13 repelling beads joined by 22 springs

Classical beads a to m move in three dimensions. Each of the springs ab, ak, al, am, bc, be, cd, cj, de, dh, ef, fg, fl, fm, gh, gk, hi, hl, ij, im, jk, jl has the energy r²/2, and each of the 78 pairs of beads adds 1/r, r being their distance. Springs can cross. Enclose the lowest energy E₀.

Bounds are rounded outwards (lower ones down, upper ones up), the best c down, and energies in other dimensions up. Unless stated otherwise, gaps come from the printed bounds.

For any w > 0, 1/r ≥ m(w) − wr²/2 with m = (3/2)w^(1/3), and equality at w = 1/r³. Giving each pair a weight w leaves Σ m(w) plus a quadratic form in the positions, with the matrix Ω = L − L(w), where L is the springs' graph Laplacian and L(w) that of the weights. So Ω ⪰ 0 proves E₀ ≥ Σ m(w).

Equal weights. The degrees are 4, 3, 3, 3, 3, 4, 3, 4, 3, 4, 3, 4, 3, and det(λ − L) = λ(λ − 2)³(λ² − 9λ + 19)³(λ³ − 11λ² + 33λ − 26). Its lowest nonzero root, 1.2485, must cover the eigenvalue 13w of L(w), so w = 0.09603 (rounded down) and E₀ ≥ 53.57.

Paths. There are 22, 44, 12 pairs at graph distances D = 1, 2, 3. Try w = c/D³. By Cauchy–Schwarz a pair's r² is at most D times the sum of r² along a shortest path, so it loads each spring there by c/D², shared equally among such paths. The loads, divided by c, are
ab cj dh ef: 1 + 5/4 + 3/9 = 2.5833
gk im: 1 + 4/4 + 2/9 = 2.2222
ak am fg fm gh hi ij jk: 1 + 4/4 + 1/9 = 2.1111
al fl hl jl: 1 + 4/4 + (2/3)/9 = 2.0741
bc be cd de: 1 + 3/4 + (7/3)/9 = 2.0093
Loads up to 1 keep Ω ⪰ 0, so c ≈ 0.3871. The unrounded c gives m ≈ 1.0932, 0.5466, 0.3644 and E₀ ≥ 52.47. Testing Ω directly allows c = 0.5397, for 58.62.

Free weights. E is convex in the Gram matrix of the beads, so its minimum in 12 dimensions is easy to find, and its unrounded distances give the best w, here rounded down.
pairs | D | r | w | m | r in 3D
ab cj dh ef | 1 | 1.542 | 0.272 | 0.9719 | 1.56
ak am fg fm gh hi ij jk | 1 | 1.374 | 0.385 | 1.0912 | 1.29
al fl hl jl | 1 | 1.291 | 0.464 | 1.1613 | 1.23
bc be cd de | 1 | 1.318 | 0.436 | 1.1374 | 1.35
gk im | 1 | 1.438 | 0.336 | 1.0428 | 1.84
ac ae bf bj ch df dj eh | 2 | 2.116 | 0.105 | 0.7077 | 2.18
af aj fh hj | 2 | 1.590 | 0.248 | 0.9424 | 1.72
ag ai fi fk gj hk hm jm | 2 | 2.043 | 0.117 | 0.7336 | 2.20
ah fj | 2 | 2.249 | 0.0878 | 0.6667 | 2.43
bd ce | 2 | 1.864 | 0.154 | 0.8040 | 1.90
bk bm ci ck dg di eg em | 2 | 2.440 | 0.0688 | 0.6146 | 2.60
bl cl dl el | 2 | 2.010 | 0.123 | 0.7460 | 1.67
gi gm ik km | 2 | 2.003 | 0.124 | 0.7480 | 1.30
gl il kl lm | 2 | 1.551 | 0.267 | 0.9659 | 1.45
ad bh cf ej | 3 | 2.564 | 0.0593 | 0.5849 | 2.66
bg bi cg cm dk dm ei ek | 3 | 2.801 | 0.0454 | 0.5351 | 3.04
Ω has the diagonal 1.407, 1.081, 1.081, 1.081, 1.081, 1.407, 0.917, 1.407, 0.917, 1.407, 0.917, 0.584, 0.917, and exact elimination finds only the positive pivots 1.41, 0.705, 0.705, 0.762, 0.205, 0.449, 0.411, 0.02, 0.03, 0.02, 0.005, 0.004. So E₀ ≥ 63.51. Weights of 14 digits (0.01 s) give 63.56, and with the best of 150 descents in 3D,
63.56 ≤ E₀ ≤ 64.58.

Relative to the upper bound, the gap is 17% with equal weights, 19% with paths, 9.2% with the best c and 1.6% with free weights. The relaxed optimum spans 5 dimensions (numerically), with Σx² = 10.1, 5.30, 5.30, 2.98, 0.693 along its principal axes. The trial has Σx² = 12.7, 6.47, 6.47. Of the gap, from unrounded values, 9.4% is the quadratic form Ω, and the tangents lose 90.6%, led by the rows of gi (48.7%), gk (13.9%) and bl (9.3%). The best energies found in 1D (92.06) and in 2D (69.50) obey the same bound.